CH₂⁶⁺ as an unsymmetric line: a lower bound from the local energy of a Jastrow function, built term by term from a shortlist

Two electrons move around these fixed nuclei, with positions (x, y, z) in bohr:
  1: charge 6 at (0, 0, 0.001)
  2: charge 1 at (0, 0, 0.701)
  3: charge 1 at (0, 0, −0.979)
E is the ground-state energy. In atomic units, without the constant repulsion between the nuclei, H = −∇²/2 + V, where ∇ acts on the coordinates of both electrons, u is the distance between them, and V is 1/u plus the sum over electrons and nuclei of −(charge)/(distance). Write Δ for ∇².
A variational calculation with many Gaussians gives −37.306, a little above E (computed). The task is to prove a lower bound without a basis set.

Terms that are alike share a coefficient, and are written as sums:
  Σ is over all the nuclei
  Σ_A is over nucleus 1
  Σ_B is over nucleus 2
  Σ_C is over nucleus 3
  Σ_K is over the pair (1, 2), 0.70 apart
  Σ_L is over the pair (1, 3), 0.98 apart
  Σ_M is over the pair (2, 3), 1.7 apart
  Σ_T is over the triple (1, 2, 3)
Inside a sum, a, b and d are an electron's distances from the first, second and third nucleus. So |∇a| = 1 and Δa = 2/a, and c = ∇a·∇b is the cosine of the angle between the directions to the two nuclei. Also r² = x² + y² + z². A term for one electron stands for its sum over both.
Terms for both electrons depend on u and, inside a sum, on the electrons' distances a₁ and a₂ from the nucleus, on Hylleraas's coordinates s = a₁ + a₂ and t = a₁ − a₂, and on the scalar product h of their positions measured from it. In those terms p = a₁a₂, and c is instead h/p, the cosine of the angle between the electrons. Then
  |∇s|² = 2, |∇t|² = 2, |∇u|² = 2, |∇h|² = (s² + t²)/2, ∇s·∇t = 0, ∇s·∇u = s(1 − c)/u, ∇s·∇h = sc, ∇t·∇u = t(1 + c)/u, ∇t·∇h = −tc, ∇u·∇h = −u, Δs = 2s/p, Δt = −2t/p, Δu = 4/u, Δh = 0.
They may also use g = Σ(1/(0.03 + a²)), with a subscript for the electron.

The local energy of φ = exp(−S) is
  W = Hφ/φ = V + ΔS/2 − |∇S|²/2.
For any state ψ, integration by parts gives ⟨ψ|H − W|ψ⟩ = ∫|∇ψ − ψ∇φ/φ|²/2 ≥ 0, so E ≥ inf W (Barta's inequality). Here S must be finite inside the region. It may have cusps, but no kink across a surface, which would add a delta function to W. W is concave in the coefficients of S, so optimizing them is a convex problem with one constraint for each configuration, and only a few constraints are active. Adding a multiple of f to S changes W at the rate Δf/2 − ∇S·∇f. It can raise the best bound by at most its coefficient times the sum of these rates, weighted by the active constraints' Lagrange multipliers. Limits are for ε → 0⁺. Where W diverges, the constraint is that its leading coefficient is not negative, and the rates are those of that coefficient. The rates use the printed coefficients. Multipliers and optimized values are only computed. The multipliers add up to 1, apart from those where W diverges, and negligible ones are left out. “Proved” means that W ≥ the bound was verified for all configurations by interval arithmetic on boxes, with 1/r as a coordinate far away, and with each pole bounded through its coefficient. In six dimensions that is costly, so only the last S is proved. To keep it affordable, the optimization holds the coefficient of each pole at a nucleus above 0.072, and that of 1/u above 0.15. The proved bound is rounded down, and the gaps and the final percentage come from the printed energies.

Start with S = α Σ_A(a) + β Σ_B(a) + γ Σ_C(a), a product of orbitals on all the nuclei. W's poles at the nuclei must not be negative, so α ≥ 6, β ≥ 1 and γ ≥ 1. But far away all the ∇a are parallel, so |∇S|² tends to at least 128, and the best bound is only −64. S needs each cusp only near its own nucleus.

The first new term comes from a scan of logarithms and reciprocals of sums over the nuclei, with constants sized from the charges and the variational calculation. Every candidate in turn is added, with all the coefficients roughly optimized, and one is picked by how much of the gap to the computed E it closes, with a penalty for its length. The other candidates shown are sampled afterwards, favouring those that gain, but leaving out any that beat it or nearly tie.

Round 1. About 170 candidates are tried for a term δf, including these:
  f = ln(Σ(exp(−3a))), for which, with m for the sum, ∇m = Σ((−3 exp(−3a))∇a), Δm = Σ((9 − 6/a) exp(−3a)) and Δf = Δm/m − |∇m|²/m².
  f = ln(Σ_A(exp(−8a)) + 2 Σ_B(exp(−8a)) + Σ_C(exp(−8a))).
  f = ln(Σ(1/(1 + a))), for which, with m for the sum, ∇m = Σ((−1/(1 + a)²)∇a), Δm = Σ(2/(1 + a)³ − 2/(a(1 + a)²)) and Δf = Δm/m − |∇m|²/m².
With all the coefficients optimized again:
  f | best δ | bound
  ln(Σ(exp(−3a))) | −0.53 | −39.6
  ln(Σ_A(exp(−8a)) + 2 Σ_B(exp(−8a)) + Σ_C(exp(−8a))) | −0.13 | −41.1
  ln(Σ(1/(1 + a))) | −3.6 | −40.7
Keep ln(Σ(exp(−3a))), so that S = α Σ_A(a) + β Σ_B(a) + γ Σ_C(a) + δ ln(Σ(exp(−3a))).
Refined further, the optimum has δ ≈ −0.531, γ ≈ −0.294, β ≈ −0.339 and α ≈ 4.72, and before rounding gives inf W ≈ −39.59 (computed), which leaves a gap of 2.3 to the computed E.
At the optimum, the active constraints are:
  (1) electron 1 at (0.163, 0.001, 0.065), 0.18 from nucleus 1; electron 2 at (−0.268, 0, −0.113), 0.29 from nucleus 1; u ≈ 0.47: multiplier 1
  (2) electron 1 at (ε, 0, 0.001), on nucleus 1; electron 2 at (3.7, 0, 0.6), 3.7 from nuclei 1 and 2; u ≈ 3.7: εW → α − 2.55δ − 6 (to three digits), multiplier 2.6
  (3) electron 1 at (ε, 0, 0.701), on nucleus 2; electron 2 at (0.03, 0, −0.2), 0.20 from nucleus 1; u ≈ 0.90: εW → β − 2.66δ − 1 (to three digits), multiplier 0.8

Later terms often gain nothing until others are there, so a larger search, which is not shown, first makes a shortlist. From about 320 simple terms, sized in the same way, it adds many to S, picking each to reduce the mean square of W's shortfall below a goal near the computed E. It then drops the least useful of them until nine are left, and repeats the adding and dropping twice more.
The later rounds go back to the S of round 1, and only decide in what order to add these terms, and when to stop. Each optimizes roughly with every unused one, then fully with the three that look best, and keeps the best of those. Their pairs are tried too, and the best pair is kept instead if it does clearly better and none of the three gains much alone. Only then are the pairs shown, without near-ties. A few other terms are drawn at random for comparison. They are never kept, and are left out if they nearly tie with the best of the three, or beat it.

Round 2. The shortlist has nine candidates for a term ηf, and these look best:
  f = Σ(h/(0.2 + s)³), Δf = Σ(−6hs/(p(0.2 + s)⁴) − 6sc/(0.2 + s)⁴ + 24h/(0.2 + s)⁵).
  f = Σ_A(u/(1 + s)²), Δf = Σ_A(4/(u(1 + s)²) − 4s(1 − c)/(u(1 + s)³) − 4su/(p(1 + s)³) + 12u/(1 + s)⁴).
  f = Σ(u²/(0.2 + s + u)²), Δf = Σ(12/(0.2 + s + u)² − 8s(1 − c)/(0.2 + s + u)³ − 24u/(0.2 + s + u)³ − 4su²/(p(0.2 + s + u)³) + 12su(1 − c)/(0.2 + s + u)⁴ + 24u²/(0.2 + s + u)⁴).
Others, for comparison:
  f = ln(0.7 Σ_A(exp(−12a)) + Σ_B(exp(−12a)) + Σ_C(exp(−12a))).
  f = ln(1.5 Σ_A(exp(−5a)) + Σ_B(exp(−5a)) + Σ_C(exp(−5a))).
  f = ln(Σ_A(exp(−3a)) + Σ_B(exp(−3a)) + 0.03 Σ_C(exp(−3a))).
With all the coefficients optimized again:
  f | rates at (1), (2), (3) | weighted sum | best η | bound
  Σ(h/(0.2 + s)³) | 10, 0, 0 | 10 | 0.052 | −39.21
  Σ_A(u/(1 + s)²) | −3.3, −0.070, 0 | −3.5 | −0.23 | −38.97
  Σ(u²/(0.2 + s + u)²) | −4.5, −0.062, −0.20 | −4.8 | −0.14 | −39.02
  ln(0.7 Σ_A(exp(−12a)) + Σ_B(exp(−12a)) + Σ_C(exp(−12a))) | 31, −12, −12 | −9.8 | −0.027 | −39.43
  ln(1.5 Σ_A(exp(−5a)) + Σ_B(exp(−5a)) + Σ_C(exp(−5a))) | 14.2, −4.88, −4.78 | −2.3 | −0.089 | −39.49
  ln(Σ_A(exp(−3a)) + Σ_B(exp(−3a)) + 0.03 Σ_C(exp(−3a))) | 8.42, −2.67, −2.67 | −0.66 | −0.079 | −39.56
Keep Σ_A(u/(1 + s)²), so that S = α Σ_A(a) + β Σ_B(a) + γ Σ_C(a) + δ ln(Σ(exp(−3a))) + η Σ_A(u/(1 + s)²).
Refined further, the optimum has η ≈ −0.229, δ ≈ −0.564, γ ≈ −0.375, β ≈ −0.426 and α ≈ 4.63, and before rounding gives inf W ≈ −38.97 (computed), which leaves a gap of 1.7.
At the optimum, the active constraints are:
  (1) electron 1 at (0.054, 0, 0.092), 0.11 from nucleus 1; electron 2 at (0.464, 0, −0.069), 0.47 from nucleus 1; u ≈ 0.44: multiplier 0.58
  (2) electron 1 at (0.015, 0, −0.125), 0.13 from nucleus 1; electron 2 at (0.444, 0, −0.129), 0.46 from nucleus 1; u ≈ 0.43: multiplier 0.38
  (3) electron 1 at (−0.01, 0, 0.16), 0.16 from nucleus 1; electron 2 at (0.01, 0, −0.23), 0.23 from nucleus 1; u ≈ 0.39: multiplier 0.04
  (4) electron 1 at (ε, 0, 0.701), on nucleus 2; electron 2 at (0.03, 0, −0.2), 0.20 from nucleus 1; u ≈ 0.90: εW → β − 2.66δ − 1 (to three digits), multiplier 0.66
  (5) electron 1 at (ε, 0, 0.001), on nucleus 1; electron 2 at (0.6/ε, 0, −0.8/ε), far away: εW → α − 2.55δ − 6 (to three digits), multiplier 0.62

Round 3. The shortlist has eight candidates for a term ζf, and these look best:
  f = ln(30 Σ_A(exp(−5a)) + Σ_B(exp(−5a)) + Σ_C(exp(−5a))).
  f = Σ_A(t²/(0.3 + u)), Δf = Σ_A(4/(0.3 + u) − 4t²/(p(0.3 + u)) − 4t²(2 + c)/(u(0.3 + u)²) + 4t²/(0.3 + u)³).
  f = Σ_A(t²/(0.5 + u)), Δf = Σ_A(4/(0.5 + u) − 4t²/(p(0.5 + u)) − 4t²(2 + c)/(u(0.5 + u)²) + 4t²/(0.5 + u)³).
Others, for comparison:
  f = ln(5 Σ_A(exp(−6a)) + Σ_B(exp(−6a)) + Σ_C(exp(−6a))).
  f = Σ(1/((0.2 + a₁²)(0.2 + a₂²))).
With all the coefficients optimized again:
  f | rates at (1), (2), (3), (4), (5) | weighted sum | best ζ | bound
  ln(30 Σ_A(exp(−5a)) + Σ_B(exp(−5a)) + Σ_C(exp(−5a))) | −0.32, 8.1, 3.2, −2.6, −5.0 | −1.8 | −0.18 | −38.80
  Σ_A(t²/(0.3 + u)) | −5.1, −3.0, 2.6, 0, −2.0 | −5.2 | −0.091 | −38.84
  Σ_A(t²/(0.5 + u)) | −4.0, −2.3, 2.0, 0, −2.0 | −4.4 | −0.11 | −38.85
  ln(5 Σ_A(exp(−6a)) + Σ_B(exp(−6a)) + Σ_C(exp(−6a))) | 0.13, 10, 4.6, −5.6, −6.0 | −3.4 | −0.073 | −38.83
  Σ(1/((0.2 + a₁²)(0.2 + a₂²))) | 35, 65, −37, 0, 0 | 44 | 0.0047 | −38.87
Keep ln(30 Σ_A(exp(−5a)) + Σ_B(exp(−5a)) + Σ_C(exp(−5a))), so that S = α Σ_A(a) + β Σ_B(a) + γ Σ_C(a) + δ ln(Σ(exp(−3a))) + η Σ_A(u/(1 + s)²) + ζ ln(30 Σ_A(exp(−5a)) + Σ_B(exp(−5a)) + Σ_C(exp(−5a))).
Refined further, the optimum has ζ ≈ −0.176, η ≈ −0.278, δ ≈ −0.349, γ ≈ −0.284, β ≈ −0.318 and α ≈ 4.3, and before rounding gives inf W ≈ −38.8 (computed), which leaves a gap of 1.5.
At the optimum, the active constraints are:
  (1) electron 1 at (0.07, 0, 0.11), 0.13 from nucleus 1; electron 2 at (0.58, 0, −0.02), 0.58 from nucleus 1; u ≈ 0.53: multiplier 0.41
  (2) electron 1 at (0.065, 0, −0.102), 0.12 from nucleus 1; electron 2 at (0.494, 0, −0.22), 0.54 from nucleus 1; u ≈ 0.44: multiplier 0.31
  (3) electron 1 at (0, 0, 0.21), 0.21 from nucleus 1; electron 2 at (0, 0, −0.28), 0.28 from nucleus 1; u ≈ 0.49: multiplier 0.28
  (4) electron 1 at (ε, 0, 0.001), on nucleus 1; electron 2 at (0.6/ε, 0, −0.8/ε), far away: εW → α − 2.55δ − 4.99ζ − 6 (to three digits), multiplier 2.1
  (5) electron 1 at (ε, 0, 0.701), on nucleus 2; electron 2 at (0.05, 0, −0.27), 0.28 from nucleus 1; u ≈ 0.97: εW → β − 2.66δ − 2.62ζ − 1 (to three digits), multiplier 0.039

Round 4. The shortlist has seven candidates for a term κf, and these look best:
  f = Σ_K(1/(0.01 + ab)), Δf = Σ_K(−2a/(b(0.01 + ab)²) − 2b/(a(0.01 + ab)²) − 2c/(0.01 + ab)² + 2a²/(0.01 + ab)³ + 2b²/(0.01 + ab)³ + 4abc/(0.01 + ab)³).
  f = Σ_A(1/((0.2 + a₁²)(0.2 + a₂²))).
  f = Σ_A(t²/(0.3 + u)).
Others, for comparison:
  f = Σ_L(a/(0.5 + b)), Δf = Σ_L(2/(a(0.5 + b)) − 2a/(b(0.5 + b)²) − 2c/(0.5 + b)² + 2a/(0.5 + b)³).
  f = ln(Σ_A(exp(−6a)) + 1.5 Σ_B(exp(−6a)) + Σ_C(exp(−6a))).
With all the coefficients optimized again:
  f | rates at (1), (2), (3), (4), (5) | weighted sum | best κ | bound
  Σ_K(1/(0.01 + ab)) | 270, 510, 140, −7000, −7000 | −15000 | −0.0000094 | −38.71
  Σ_A(1/((0.2 + a₁²)(0.2 + a₂²))) | 52, 51, 74, 0, 0 | 58 | 0.0058 | −38.57
  Σ_A(t²/(0.3 + u)) | −4.9, −6.8, 2.4, −2.0, 0 | −7.6 | −0.063 | −38.70
  Σ_L(a/(0.5 + b)) | −1.08, −1.06, −2.78, 0.676, 0 | −0.13 | no gain (meaning under about 1% of what is left to gain)
  ln(Σ_A(exp(−6a)) + 1.5 Σ_B(exp(−6a)) + Σ_C(exp(−6a))) | 17, 13, 20, −5.9, −5.9 | 4.0 | 0.063 | −38.65
Keep Σ_A(1/((0.2 + a₁²)(0.2 + a₂²))), so that S = α Σ_A(a) + β Σ_B(a) + γ Σ_C(a) + δ ln(Σ(exp(−3a))) + η Σ_A(u/(1 + s)²) + ζ ln(30 Σ_A(exp(−5a)) + Σ_B(exp(−5a)) + Σ_C(exp(−5a))) + κ Σ_A(1/((0.2 + a₁²)(0.2 + a₂²))).
Refined further, the optimum has κ ≈ 0.00582, ζ ≈ −0.261, η ≈ −0.258, δ ≈ −0.233, γ ≈ −0.217, β ≈ −0.233 and α ≈ 4.17, and before rounding gives inf W ≈ −38.57 (computed), which leaves a gap of 1.3.
At the optimum, the active constraints are:
  (1) electron 1 at (0.06, 0, 0.12), 0.13 from nucleus 1; electron 2 at (0.83, 0, 0.03), 0.83 from nucleus 1; u ≈ 0.78: multiplier 0.49
  (2) electron 1 at (0, 0, 0.17), 0.17 from nucleus 1; electron 2 at (0, 0, −0.2), 0.20 from nucleus 1; u ≈ 0.37: multiplier 0.25
  (3) electron 1 at (0, 0, −0.077), 0.078 from nucleus 1; electron 2 at (0, 0, −0.353), 0.35 from nucleus 1; u ≈ 0.28: multiplier 0.19
  (4) electron 1 at (0.07, 0, −0.1), 0.12 from nucleus 1; electron 2 at (0.69, 0, −0.26), 0.74 from nucleus 1; u ≈ 0.64: multiplier 0.07
  (5) electron 1 at (ε, 0, 0.001), on nucleus 1; electron 2 at (0.8/ε, 0, 0.6/ε), far away: εW → α − 2.55δ − 4.99ζ − 6 (to three digits), multiplier 0.96
  (6) electron 1 at (ε, 0, 0.701), on nucleus 2; electron 2 at (0.05, 0, −0.27), 0.28 from nucleus 1; u ≈ 0.97: εW → β − 2.66δ − 2.62ζ − 1 (to three digits), multiplier 0.039

Round 5. The shortlist has six candidates for a term νf, and these look best:
  f = Σ_A(t²/(0.5 + u)).
  f = Σ_A(t²/(0.3 + u)).
  f = Σ(h/(0.2 + s)³).
Others, for comparison:
  f = ln(2 Σ_A(exp(−8a)) + Σ_B(exp(−8a)) + Σ_C(exp(−8a))).
  f = g₁g₂.
  f = ln(0.03 Σ_A(exp(−5a)) + Σ_B(exp(−5a)) + Σ_C(exp(−5a))).
With all the coefficients optimized again:
  f | rates at (1), (2), (3), (4), (5), (6) | weighted sum | best ν | bound
  Σ_A(t²/(0.5 + u)) | −5.4, 2.2, −6.6, −6.9, −2.0, 0 | −5.8 | −0.13 | −38.35
  Σ_A(t²/(0.3 + u)) | −6.4, 2.9, −9.8, −8.6, −2, 0 | −6.8 | −0.10 | −38.36
  Σ(h/(0.2 + s)³) | −2.2, 14, −18, −4.5, 0, 0 | −1.3 | −0.025 | −38.55
  ln(2 Σ_A(exp(−8a)) + Σ_B(exp(−8a)) + Σ_C(exp(−8a))) | 25, 5.8, −29, 19, −8.0, −7.9 | 1.5 | 0.013 | −38.55
  g₁g₂ | 760, 10000, −5600, 720, 0, 0 | 1900 | 0.000018 | −38.55
  ln(0.03 Σ_A(exp(−5a)) + Σ_B(exp(−5a)) + Σ_C(exp(−5a))) | 5.5, −20, −20, 23, −2.2, −5.0 | −6.8 | −0.015 | −38.54
Keep Σ_A(t²/(0.5 + u)), so that S = α Σ_A(a) + β Σ_B(a) + γ Σ_C(a) + δ ln(Σ(exp(−3a))) + η Σ_A(u/(1 + s)²) + ζ ln(30 Σ_A(exp(−5a)) + Σ_B(exp(−5a)) + Σ_C(exp(−5a))) + κ Σ_A(1/((0.2 + a₁²)(0.2 + a₂²))) + ν Σ_A(t²/(0.5 + u)).
Refined further, the optimum has ν ≈ −0.134, κ ≈ 0.00519, ζ ≈ −0.194, η ≈ −0.363, δ ≈ −0.302, γ ≈ −0.206, β ≈ −0.239 and α ≈ 4.33, and before rounding gives inf W ≈ −38.35 (computed), which leaves a gap of 1.0.
At the optimum, the active constraints are:
  (1) electron 1 at (−0.02, 0, −0.21), 0.21 from nucleus 1; electron 2 at (0.78, 0, −0.08), 0.78 from nucleus 1; u ≈ 0.81: multiplier 0.39
  (2) electron 1 at (0.074, 0, 0.155), 0.17 from nucleus 1; electron 2 at (0.097, 0, −0.172), 0.20 from nucleus 1; u ≈ 0.33: multiplier 0.31
  (3) electron 1 at (0.04, 0, 0.18), 0.18 from nucleus 1; electron 2 at (0.69, 0, −0.09), 0.70 from nucleus 1; u ≈ 0.70: multiplier 0.19
  (4) electron 1 at (0, 0, 0.074), 0.073 from nucleus 1; electron 2 at (0.002, 0, 0.229), 0.23 from nucleus 1; u ≈ 0.16: multiplier 0.11
  (5) electron 1 at (ε, 0, 0.701), on nucleus 2; electron 2 at (0.05, 0, −0.27), 0.28 from nucleus 1; u ≈ 0.97: εW → β − 2.66δ − 2.62ζ − 1 (to three digits), multiplier 0.04
  (6) electron 1 at (ε², 0, 0.001), on nucleus 1; electron 2 at (0.9ε, 0, 0.001 − 0.3ε), on nucleus 1; u → 0: ε²W → α − 2.55δ − 4.99ζ − 6 (to three digits), multiplier 2.5

Round 6. The shortlist has five candidates for a term τf, and these look best:
  f = Σ_K(1/(0.01 + ab)).
  f = Σ(u²/(0.2 + s + u)²).
  f = Σ_A(t²/(0.3 + s)²), Δf = Σ_A(4/(0.3 + s)² − 4t²/(p(0.3 + s)²) − 4st²/(p(0.3 + s)³) + 12t²/(0.3 + s)⁴).
Others, for comparison:
  f = ln(Σ_A(exp(−6a)) + Σ_B(exp(−6a)) + 2 Σ_C(exp(−6a))).
  f = ln(Σ_A(exp(−5a)) + 30 Σ_B(exp(−5a)) + Σ_C(exp(−5a))).
  f = Σ_T(abd/(a + b + d)³).
With all the coefficients optimized again:
  f | rates at (1), (2), (3), (4), (5), (6) | weighted sum | best τ | bound
  Σ_K(1/(0.01 + ab)) | 190, 310, 100, 410, −7000, −7000 | −18000 | −0.000062 | −38.01
  Σ(u²/(0.2 + s + u)²) | −1.1, −3.0, −1.0, 11, −0.19, 0 | −0.35 | −0.14 | −38.33
  Σ_A(t²/(0.3 + s)²) | 1.5, 4.4, 0.98, −2.0, 0, 0 | 1.9 | 0.069 | −38.25
  ln(Σ_A(exp(−6a)) + Σ_B(exp(−6a)) + 2 Σ_C(exp(−6a))) | 36, 6.2, 30, −35, −5.9, −5.9 | 2.8 | 0.071 | −38.21
  ln(Σ_A(exp(−5a)) + 30 Σ_B(exp(−5a)) + Σ_C(exp(−5a))) | 34, −7.1, −6.8, −55, −5.0, −2.6 | −3.0 | −0.027 | −38.31
  Σ_T(abd/(a + b + d)³) | −0.31, −0.34, −0.21, 0.45, 0.087, 0.14 | 0.14 | 1.9 | −38.12
Keep Σ_K(1/(0.01 + ab)), so that S = α Σ_A(a) + β Σ_B(a) + γ Σ_C(a) + δ ln(Σ(exp(−3a))) + η Σ_A(u/(1 + s)²) + ζ ln(30 Σ_A(exp(−5a)) + Σ_B(exp(−5a)) + Σ_C(exp(−5a))) + κ Σ_A(1/((0.2 + a₁²)(0.2 + a₂²))) + ν Σ_A(t²/(0.5 + u)) + τ Σ_K(1/(0.01 + ab)).
Refined further, the optimum has τ ≈ −0.0000601, ν ≈ −0.201, κ ≈ 0.00178, ζ ≈ −0.232, η ≈ −0.298, δ ≈ −0.182, γ ≈ −0.0898, β ≈ −0.0952 and α ≈ 4.26, and before rounding gives inf W ≈ −38.01 (computed), which leaves a gap of 0.70.
At the optimum, the active constraints with the largest multipliers are:
  (1) electron 1 at (−0.14, 0, 0.16), 0.21 from nucleus 1; electron 2 at (0.62, 0, −0.12), 0.63 from nucleus 1; u ≈ 0.81: multiplier 0.318
  (2) electron 1 at (0.11, 0, 0.19), 0.22 from nucleus 1; electron 2 at (0.04, 0, −0.23), 0.23 from nucleus 1; u ≈ 0.43: multiplier 0.3
  (3) electron 1 at (−0.12, 0, −0.19), 0.23 from nucleus 1; electron 2 at (0.63, 0, −0.03), 0.63 from nucleus 1; u ≈ 0.77: multiplier 0.19
  (4) electron 1 at (0, 0, 0.038), 0.037 from nucleus 1; electron 2 at (0, 0, 0.168), 0.17 from nucleus 1; u ≈ 0.13: multiplier 0.08

Round 7. The shortlist has four candidates for a term ξf, and these look best:
  f = Σ(h/(0.2 + s)³).
  f = Σ_A(t²/(0.3 + u)).
  f = Σ(u²/(0.2 + s + u)²).
Others, for comparison:
  f = Σ_L(1/(0.03 + ab)), Δf = Σ_L(−2a/(b(0.03 + ab)²) − 2b/(a(0.03 + ab)²) − 2c/(0.03 + ab)² + 2a²/(0.03 + ab)³ + 2b²/(0.03 + ab)³ + 4abc/(0.03 + ab)³).
  f = ln(1.5 Σ_A(exp(−6a)) + Σ_B(exp(−6a)) + Σ_C(exp(−6a))).
With all the coefficients optimized again:
  f | best ξ | bound
  Σ(h/(0.2 + s)³) | −0.012 | −37.96
  Σ_A(t²/(0.3 + u)) | −0.31 | −37.95
  Σ(u²/(0.2 + s + u)²) | −0.11 | −37.97
  Σ_L(1/(0.03 + ab)) | −0.00039 | −37.98
  ln(1.5 Σ_A(exp(−6a)) + Σ_B(exp(−6a)) + Σ_C(exp(−6a))) | 0.022 | −37.98
Some pairs, as ξf + θg:
  f | g | best ξ, θ | bound
  Σ(h/(0.2 + s)³) | Σ(u²/(0.2 + s + u)²) | −0.017, −0.13 | −37.88
  Σ_A(t²/(0.3 + u)) | Σ(u²/(0.2 + s + u)²) | −0.37, −0.15 | −37.87
  Σ_A(t²/(0.3 + u)) | Σ(h/(0.2 + s)³) | −0.16, −0.0069 | −37.95
Keep Σ_A(t²/(0.3 + u)) and Σ(u²/(0.2 + s + u)²), so that S = α Σ_A(a) + β Σ_B(a) + γ Σ_C(a) + δ ln(Σ(exp(−3a))) + η Σ_A(u/(1 + s)²) + ζ ln(30 Σ_A(exp(−5a)) + Σ_B(exp(−5a)) + Σ_C(exp(−5a))) + κ Σ_A(1/((0.2 + a₁²)(0.2 + a₂²))) + ν Σ_A(t²/(0.5 + u)) + τ Σ_K(1/(0.01 + ab)) + ξ Σ_A(t²/(0.3 + u)) + θ Σ(u²/(0.2 + s + u)²).
Refined further, the optimum has θ ≈ −0.149, ξ ≈ −0.368, τ ≈ −0.0000625, ν ≈ 0.262, κ ≈ 0.00133, ζ ≈ −0.259, η ≈ −0.123, δ ≈ −0.131, γ ≈ −0.0411, β ≈ −0.0392 and α ≈ 4.22, and before rounding gives inf W ≈ −37.87 (computed), which leaves a gap of 0.56.
At the optimum, the active constraints are:
  (1) electron 1 at (0.101, 0, −0.094), 0.14 from nucleus 1; electron 2 at (0.199, 0, 0.227), 0.30 from nucleus 1; u ≈ 0.34: multiplier 0.622
  (2) electron 1 at (−0.01, 0.15, 0.1), 0.18 from nucleus 1; electron 2 at (0.7, 0, −0.15), 0.72 from nucleus 1; u ≈ 0.77: multiplier 0.28
  (3) electron 1 at (0, 0, −0.024), 0.025 from nucleus 1; electron 2 at (0, 0, −0.109), 0.11 from nucleus 1; u ≈ 0.085: multiplier 0.05
  (4) electron 1 at (0.07, 0, −0.15), 0.17 from nucleus 1; electron 2 at (0.45, 0, 0.28), 0.53 from nucleus 1; u ≈ 0.57: multiplier 0.04
  (5) electron 1 at (0.06, 0, −0.16), 0.17 from nucleus 1; electron 2 at (0, 0, 0.87), 0.17 from nucleus 2; u ≈ 1.0: multiplier 0.008

Round 8. The shortlist has two candidates for a term ωf:
  f = Σ(h/(0.2 + s)³).
  f = Σ_A(t²/(0.3 + s)²).
Others, for comparison:
  f = ln(2 Σ_A(exp(−5a)) + Σ_B(exp(−5a)) + Σ_C(exp(−5a))).
  f = Σ_M(1/(a + b)), Δf = Σ_M(−2/(a(a + b)²) − 2/(b(a + b)²) + 4(1 + c)/(a + b)³).
  f = ln(10 Σ_A(exp(−5a)) + Σ_B(exp(−5a)) + Σ_C(exp(−5a))).
With all the coefficients optimized again:
  f | rates at (1), (2), (3), (4), (5) | weighted sum | best ω | bound
  Σ(h/(0.2 + s)³) | −0.28, 1.1, −72, 0.77, 6.0 | −3.4 | −0.011 | −37.84
  Σ_A(t²/(0.3 + s)²) | 2.2, 0.91, −22, 1.1, 0.51 | 0.57 | 0.072 | −37.85
  ln(2 Σ_A(exp(−5a)) + Σ_B(exp(−5a)) + Σ_C(exp(−5a))) | 4.9, 24, −180, 18, 1.6 | 1.5 | 0.015 | −37.86
  Σ_M(1/(a + b)) | −0.54, 1.1, −1.7, 0.39, 0.97 | −0.090 | −0.31 | −37.86
  ln(10 Σ_A(exp(−5a)) + Σ_B(exp(−5a)) + Σ_C(exp(−5a))) | 4.50, 23.3, −185, 18.1, 5.35 | 0.84 | no gain
One pair, as ωf + σg:
  f | g | best ω, σ | bound
  Σ(h/(0.2 + s)³) | Σ_A(t²/(0.3 + s)²) | −0.031, 0.10 | −37.73
Keep Σ(h/(0.2 + s)³) and Σ_A(t²/(0.3 + s)²), so that S = α Σ_A(a) + β Σ_B(a) + γ Σ_C(a) + δ ln(Σ(exp(−3a))) + η Σ_A(u/(1 + s)²) + ζ ln(30 Σ_A(exp(−5a)) + Σ_B(exp(−5a)) + Σ_C(exp(−5a))) + κ Σ_A(1/((0.2 + a₁²)(0.2 + a₂²))) + ν Σ_A(t²/(0.5 + u)) + τ Σ_K(1/(0.01 + ab)) + ξ Σ_A(t²/(0.3 + u)) + θ Σ(u²/(0.2 + s + u)²) + ω Σ(h/(0.2 + s)³) + σ Σ_A(t²/(0.3 + s)²).
Refined further, the optimum has σ ≈ 0.105, ω ≈ −0.0311, θ ≈ −0.252, ξ ≈ −0.536, τ ≈ −0.0000634, ν ≈ 0.413, κ ≈ 0.00201, ζ ≈ −0.259, η ≈ −0.129, δ ≈ −0.143, γ ≈ −0.0792, β ≈ −0.0792 and α ≈ 4.24, and before rounding gives inf W ≈ −37.73 (computed), which leaves a gap of 0.42.

With the coefficients rounded one at a time, optimizing the rest again, and with room left for the interval arithmetic,
  S = 4.242 Σ_A(a) − 0.08 Σ_B(a) − 0.08 Σ_C(a) − 0.14 ln(Σ(exp(−3a))) − 0.12 Σ_A(u/(1 + s)²) − 0.26 ln(30 Σ_A(exp(−5a)) + Σ_B(exp(−5a)) + Σ_C(exp(−5a))) + 0.002 Σ_A(1/((0.2 + a₁²)(0.2 + a₂²))) + 0.376 Σ_A(t²/(0.5 + u)) − 0.00006 Σ_K(1/(0.01 + ab)) − 0.5 Σ_A(t²/(0.3 + u)) − 0.25 Σ(u²/(0.2 + s + u)²) − 0.03 Σ(h/(0.2 + s)³) + 0.1 Σ_A(t²/(0.3 + s)²)
is proved to give E ≥ −37.78. Without the electrons' repulsion the energy would be −40.90 (computed), so the bound recovers about 87% of what the repulsion adds.